Classical Heisenberg spins on the triangular tube, with J₁, J₁′, J₃ and J₄

The infinite triangular tube has sites (0,0,0), (0,1,0), (0,0,1), repeated with period (1,0,0), with metric R² = x² + y² + yz + z². Each site has a classical unit vector S in three dimensions, and H = Σ J Sᵢ·Sⱼ, counting each pair once, with couplings labelled by symmetry class.

class | R² | example | pairs per site
1 | 1 | (0,0,0) to (0,1,0) | 1
1′ | 1 | (0,0,0) to (1,0,0) | 1
3 | 4 | (0,0,0) to (2,0,0) | 1
4 | 5 | (0,0,0) to (2,1,0) | 2

Bound the ground-state energy per site, E₀, for (J₁, J₁′, J₃, J₄) = (4, 3, 1, −1), (−10, 3, 2, −9), (−3, −2, 1, 1) and (8, 6, 5, 2).

Upper bounds given as decimals are rounded up. Gaps come from the printed bounds.

The Luttinger–Tisza method relaxes |S| = 1 on every site to ⟨|S|²⟩ = 1 on average. The energy is then a quadratic form in Fourier modes, so E₀ ≥ min λ(k), where λ is the lowest eigenvalue of Λ = ½ Σ J e^(ik·r), summed over the separations r from one sublattice to another. Here k·r = ux, and the sublattices are those of (0,0,0), (0,0,1) and (0,1,0). The nonzero upper entries are
Λ₁₁ = Λ₂₂ = Λ₃₃ = J₁′ cos u + J₃ cos 2u
Λ₁₂ = Λ₁₃ = Λ₂₃ = (1/2)J₁ + J₄ cos 2u

Symmetric points of the zone, with some exact eigenvalues, are:
k₁ = 0°: (2J₁′ + 2J₃ − J₁ − 2J₄)/2 (×2), J₁ + J₁′ + J₃ + 2J₄
k₂ = 180°: (2J₃ − J₁ − 2J₁′ − 2J₄)/2 (×2), J₁ − J₁′ + J₃ + 2J₄

For (4, 3, 1, −1), in terms of each class's mean C = ⟨Sᵢ·Sⱼ⟩, the energy per site is E = 4C₁ + 3C₁′ + C₃ − 2C₄ ≥ −10. A squared sum of the spins a, b, c, … of a cluster is never negative, and averaging it over the cluster's symmetry images constrains these means. Brackets give the classes of its pairs.
On the equilateral triangle a (0,0,0), b (0,1,0), c (0,0,1) [all pairs in class 1], ⟨|a + b + c|²⟩ = 3 + 6C₁, so L₁ = 1 + 2C₁ ≥ 0.
On the 6-site cluster a (0,0,0), b (2,0,0), c (0,1,0), d (2,1,0), e (0,0,1), f (2,0,1) [ac, ae, bd, bf, ce, df in class 1; ab, cd, ef in 3; ad, af, bc, be, cf, de in 4], ⟨|a − b + c − d + e − f|²⟩ = 6 + 12C₁ − 6C₃ − 12C₄, so L₂ = 1 + 2C₁ − C₃ − 2C₄ ≥ 0.
On a (0,0,0), b (1,0,0), c (0,1,0), d (1,1,0), e (0,0,1), f (1,0,1) [ac, ae, bd, bf, ce, df in 1; ab, cd, ef in 1′; ad, af, bc, be, cf, de in a further class 2, with R² = 2], ⟨|a + b + c + d + e + f|²⟩ = 6 + 12C₁ + 6C₁′ + 12C₂, so 1 + 2C₁ + C₁′ + 2C₂ ≥ 0. On a (0,0,0), b (1,0,0), c (2,0,0), d (0,1,0), e (2,1,0), f (0,0,1), g (2,0,1) [ad, af, ce, cg, df, eg in 1; ab, bc in 1′; bd, be, bf, bg in 2; ac, de, fg in 3; ae, ag, cd, cf, dg, ef in 4], ⟨|3a + 3b + 3c − d − e − f − g|²⟩ = 31 − 20C₁ + 36C₁′ + 22C₃ − 20C₄ − 24C₂ ≥ 0. Adding these two with weights 12 and 1 cancels C₂ and leaves L₃ = 43 + 4C₁ + 48C₁′ + 22C₃ − 20C₄ ≥ 0. So E + 73/16 = (3/2)L₁ + (3/8)L₂ + (1/16)L₃ ≥ 0.
In floating point, λ = 3, −3 at the symmetric points. The least found is −4.5625, at k = 112°.
Coplanar spins at azimuth k·r + φ on the site at r (one φ for each sublattice), with k = 112°, φ = (0°, −120°, 120°), all at polar angle 90° (as whenever none is given), have C = (−1/2, −0.3746066, −0.7193398, 0.3596699) and E ≤ −4.5624. So −73/16 ≤ E₀ ≤ −4.5624. Relative to the size of the upper bound, the gaps were 119% (bonds) and 0.0022% (squares, at the level of rounding). The lower bound used only ⟨|S|²⟩ = 1, so it holds for every mode. The uniform mode has eigenvalue 6, so at magnetization M, E ≥ −73/16 + (169/16)M², and a field h ≥ 169/8, which adds −hM, saturates the spins.

For (−10, 3, 2, −9), E = −10C₁ + 3C₁′ + 2C₃ − 18C₄ ≥ −33.
On (0,0,0), (2,0,0), (0,1,0) [ac in 1; ab in 3; bc in 4], ⟨|a + b − 2c|²⟩ = 6 − 4C₁ + 2C₃ − 4C₄, so L₄ = 3 − 2C₁ + C₃ − 2C₄ ≥ 0. So E + 29 = 2L₄ + 6(1 − C₁) + 3(1 + C₁′) + 14(1 − C₄) ≥ 0.
Here λ = −23, −29 at the symmetric points. The least found is −29, at k₂.
Collinear spins with k = 180°, φ = (0°, 0°, 0°) have C = (1, −1, 1, 1) and E = −29. So E₀ = −29. The gaps were 14% (bonds) and 0 (squares).

For (−3, −2, 1, 1), E = −3C₁ − 2C₁′ + C₃ + 2C₄ ≥ −8.
On (0,0,0), (1,0,0), (2,0,0) [ab, bc in 1′; ac in 3], L₅ = ⟨|3a − b + 3c|²⟩ = 19 − 12C₁′ + 18C₃ ≥ 0.
On the rectangle a (0,0,0), b (2,0,0), c (0,1,0), d (2,1,0) [ac, bd in 1; ab, cd in 3; ad, bc in 4], ⟨|a − b − c + d|²⟩ = 4 − 4C₁ − 4C₃ + 4C₄, so L₆ = 1 − C₁ − C₃ + C₄ ≥ 0. So E + 37/6 = (1/6)L₅ + 2L₆ + (1 − C₁) ≥ 0.
Here λ = −2, 2 at the symmetric points. The least found is −37/6, at k = 80.4°.
Coplanar spins with k = 80.4°, φ = (0°, 0°, 0°) have C = (1, 0.16677, −0.94438, −0.94438) and E ≤ −6.1666. So −37/6 ≤ E₀ ≤ −6.1666. The gaps were 30% (bonds) and 0.0011% (squares, at the level of rounding).

For (8, 6, 5, 2), E = 8C₁ + 6C₁′ + 5C₃ + 4C₄ ≥ −23.
On the sites of L₅, L₇ = ⟨|a + b + c|²⟩ = 3 + 4C₁′ + 2C₃ ≥ 0.
On the sites of L₂, ⟨|a + b + c + d + e + f|²⟩ = 6 + 12C₁ + 6C₃ + 12C₄, so L₈ = 1 + 2C₁ + C₃ + 2C₄ ≥ 0. So E + 17/2 = 2L₁ + (3/2)L₇ + 2L₈ ≥ 0.
Here λ = 5, −7 at the symmetric points. The least found is −17/2, at k = 120°.
Coplanar spins with k = 120°, φ = (0°, 120°, −120°) have C = (−1/2, −1/2, −1/2, 1/4) and E = −17/2. So E₀ = −17/2. The gaps were 171% (bonds) and 0 (squares).